Onsager's bound for 57 ions in an anisotropic harmonic trap

57 classical point ions move in three dimensions, each of charge q = 1. A pair at distance r has the energy qq′/r, and the trap gives each particle (x² + 2y² + 9z²)/2. Enclose the lowest energy E₀.

Bounds are rounded outwards (lower ones down, upper ones up), and the balanced spring constants down. Gaps come from the printed bounds.

Onsager's idea is to smear each charge over a ball of radius a. By Newton's theorem that can only lower the repulsions, and it adds the self-energy 3q²/(5a). The result is a charged fluid, whose energy is convex in its density, so it can't lie below the fluid's equilibrium.

The fluid. A uniform ellipsoid with charge Q = 57 cancels the trap if its semi-axes have the product 3Q/12 = 57/4 and its depolarizing factors are 1/12, 1/6 and 3/4. The semi-axes X, Y, Z = 5.37397, 3.27667, 0.80926 balance spring constants of 0.99999, 1.99998, 8.99999, just below the true ones, which keeps the bound valid. Its energy is 0.9Q² R_F(X², Y², Z²) = 2924.1 × 0.328926 ≈ 961.813, with Carlson's elliptic integral.

Smearing also raises a particle's trap energy by (6/5)qa². The two costs are least at a³ = (1/4)q, when the ball has the fluid's density, and then total 0.9q²/a. So a = 0.63, and with the unrounded a each particle costs 1.42866. Subtracting 81.434 gives E₀ ≥ 880.37.

The best of 300 numerical descents gives 880.37 ≤ E₀ ≤ 882.47. Smearing adds 4.524 to each of its second moments Σqx², which the table compares with the fluid's.
axis | fluid's edge | farthest particle | fluid's moment | crystal's | smeared crystal's
x | 5.37 | 4.55 | 329.2 | 323.1 | 327.6
y | 3.28 | 2.55 | 122.4 | 116.3 | 120.8
z | 0.81 | 0.39 | 7.466 | 3.613 | 8.137

Overlapping balls account for 11.9% of the gap (uncertified, from unrounded values): 156 pairs within 1.26, the closest at 0.96. The rest is the smeared crystal's energy above the fluid's. Relative to the correlation energy, 79.34, by which the crystal undercuts the 961.813 of the fluid, the gap is 2.6%. Other shapes, each at its best size, do no better:
smearing | lower bound | gap
hollow spheres | 876.31 | 7.8%
Gaussian clouds | 877.61 | 6.1%

By the virial theorem the trap holds a third of E₀, so in any ground state its energy is between 293.45 and 294.16.